Second-order bounds on the kinetic energy of sulfur trioxide

Sulfur trioxide, SO₃, is trigonal planar, in the yz plane with one bond along z. It has S–O = 1.45 Å. Ĥ is the Coulomb Hamiltonian of 10 electrons (30 more are frozen) in 9 orbitals: 5e′⁴ 1e″⁴ 1a₂′² of Hartree–Fock (RHF) in cc-pVDZ, and the span of their 4 most occupied MP2 natural virtuals. Its rounded integrals define a finite-basis problem, not the continuum one. Energies are in Eh, with totals counted from E(RHF) = −621.988 Eh. The Fock levels are 5e′ −0.604 (100% on O), 1e″ −0.557 (100% on O), 1a₂′ −0.530 (100% on O), 3a₂″ 0.163 (51% on O), 6a₁′ 0.333 (60% on O) and 6e′ 0.603. Percentages are uncertified weights of orbitals on sets of like atoms and, below, of vectors in excitations i → a of the RHF determinant (only the largest are listed).

ψ is the lowest of 1374 ¹A₁ states (in C₂v), and A is the kinetic energy, ½Σp² over the 10 active electrons (in Eh). Operators are projected on these states. Enclose ⟨A⟩ in ψ with a width quadratic in the error of the trial states φ: configuration interaction truncated by excitation rank. A sharp floor under the second level may be used. Bounds are rounded outwards. Widths are taken from the printed bounds; other table entries, intermediate steps and diagnostics use unrounded values.

As exceptions, shares of the width and ratios quoted in the text come from the printed numbers. The bound s on the sine of φ's angle to ψ is rounded up.

The one-electron matrix of A has the rounded eigenvalues 1.69 (×2), 2.19 (×2), 2.53, 3.67, 4.48 (×2), 4.9. Filling the unrounded ones from either end with 5 pairs gives A₋ = 20.5 ≤ A ≤ A₊ = 40.2. The second ¹A₁ level (74% 1e″ → 3a₂″), rounded down, is β = 0.333. A verified Cholesky factorization of Ĥ − β plus a rank-one term proves that only ψ lies below it (this step needs the whole matrix, and is not timed below). Let E and a be the means in φ, r = (Ĥ − E)φ, σ = ‖r‖ and f = (A − a)φ. By Temple and Eckart, the sine of φ's angle to ψ is at most s = σ/√(σ² + (β − E)²).

For x ⊥ φ, subtracting [Ĥ, |x⟩⟨φ| − |φ⟩⟨x|] from A leaves ⟨A⟩ unchanged since ψ is an eigenstate (the hypervirial theorem). In φ, the mean becomes a′ = a − 2⟨r, x⟩ and the spread ρ = ‖f − Kx‖, where K is Ĥ − E projected off φ. Splitting ψ along and across φ then puts ⟨A⟩ between a′ ∓ 2sρ + s²(A∓ − a′ ∓ 2σ‖x‖), and solving Kx ≈ f removes the term linear in s.

CISDTQ5 has E = −0.0959 and σ = 0.01119, so s = 0.01119/√(0.01119² + 0.4289²) ≈ 0.0261. It has a = 23.2182, ‖f‖ = 2.423 and ⟨r, f⟩ = −3.34×10⁻⁵. On f, K has mean 1.0625 and root mean square 1.1260, so the best multiple is x = (1.0625/1.1260²) f = 0.838 f, with ρ = 2.423×√(1 − (1.0625/1.1260)²) ≈ 0.80. With x minimizing ρ among m vectors f, Kf, …:
m | ms | ρ | ‖x‖ | a′ | 2sρ | lower | upper
0 | – | 2.42 | 0 | 23.2182 | 0.126 | 23.08 | 23.36
1 | 5 | 0.803 | 2.03 | 23.2182 | 0.0419 | 23.174 | 23.272
2 | 10 | 0.244 | 2.48 | 23.2190 | 0.0127 | 23.204 | 23.244
4 | 16 | 0.0418 | 2.55 | 23.2182 | 0.00218 | 23.214 | 23.233
8 | 23 | 0.00186 | 2.55 | 23.2183 | 9.69×10⁻⁵ | 23.216 | 23.230
16 | 35 | 7.68×10⁻⁶ | 2.55 | 23.2183 | 4.01×10⁻⁷ | 23.216 | 23.230

At m = 8 the bounds are 23.2183 − 9.69×10⁻⁵ − 0.000680×(2.72 + 0.057) and 23.2183 + 9.69×10⁻⁵ + 0.000680×(16.98 + 0.057). The two terms in ρ are then 1.4% of the width, against 90% at m = 0. The last x is 93% 5e′ → 6e′, and its largest contributions to a′ − a are 4.7×10⁻⁵ (5e′³ 1e″² 1a₂′ → 3a₂″² 6a₁′ 6e′³), 2.8×10⁻⁵ (5e′² 1e″² 1a₂′² → 3a₂″² 6a₁′ 6e′³) and 1.3×10⁻⁵ (5e′³ 1e″² 1a₂′ → 3a₂″² 6e′⁴).

Diagonalization gives 23.21837, from which these errors are counted. Each row uses the first m within 15% of its best width (before clipping to A's range), and the last column divides its width by 0.0541, the distance from RHF's 23.1643 to the uncertified true 23.2184 (A₋ or A₊ marks a bound no better than that):
φ | dimension | σ | s | error of a | of the last a′ | width at m = 0 | m used | lower | upper | relative width
RHF | 1 | 0.408 | 0.775 | −0.054 | −0.23 | 18 | 2 | A₋ | 36 | 290
CISD | 67 | 0.134 | 0.304 | −0.038 | −0.015 | 4.8 | 4 | 22.8 | 24.9 | 39
CISDT | 277 | 0.102 | 0.234 | −0.012 | −0.0084 | 3.4 | 4 | 23.0 | 24.2 | 22
CISDTQ | 720 | 0.0252 | 0.0587 | −0.0016 | −0.00040 | 0.64 | 8 | 23.207 | 23.278 | 1.3
CISDTQ5 | 1119 | 0.0112 | 0.0261 | −0.00021 | −7.0×10⁻⁵ | 0.28 | 8 | 23.216 | 23.230 | 0.26
CISDTQ56 | 1328 | 0.00163 | 0.00380 | −6.3×10⁻⁶ | −1.2×10⁻⁶ | 0.038 | 8 | 23.21831 | 23.21863 | 0.0059

From CISD to CISDTQ56, s falls 80-fold, the plain width 130-fold and the corrected one 6600-fold. The RHF value, 23.164316, is first excluded by CISDTQ, and CISDTQ56 proves that correlation in this space raises ⟨A⟩ by 0.05399 to 0.05432 Eh. Of the uncertified shift, 0.054, changes of occupation (chiefly 5e′ −0.038, 1e″ −0.053, 1a₂′ −0.025, 3a₂″ +0.053 and 6e′ +0.045) supply 0.188. The other −0.134 is off-diagonal, A_pq times the density matrix, with its largest term from 5e′–6e′ (4×1.18×(−0.0284) ≈ −0.13).

Changing S–O from 1.45 Å, with new orbitals, CISDTQ56 gives:
S–O | RHF | range | s | m | ρ | a′ | lower | upper
1.30 Å | 23.776 | [21.5, 43.5] | 0.0014 | 8 | 0.00063 | 23.863578 | 23.863572 | 23.863617
1.70 Å | 23.367 | [20.6, 35.5] | 0.015 | 8 | 0.0053 | 23.2908 | 23.2900 | 23.2934
2.00 Å | 23.791 | [22.11, 30.79] | 0.015 | 16 | 0.00012 | 23.5945 | 23.5941 | 23.5962
2.30 Å | 23.071 | [21.65, 28.24] | 0.0019 | 16 | 1.7×10⁻⁵ | 22.975217 | 22.975211 | 22.975235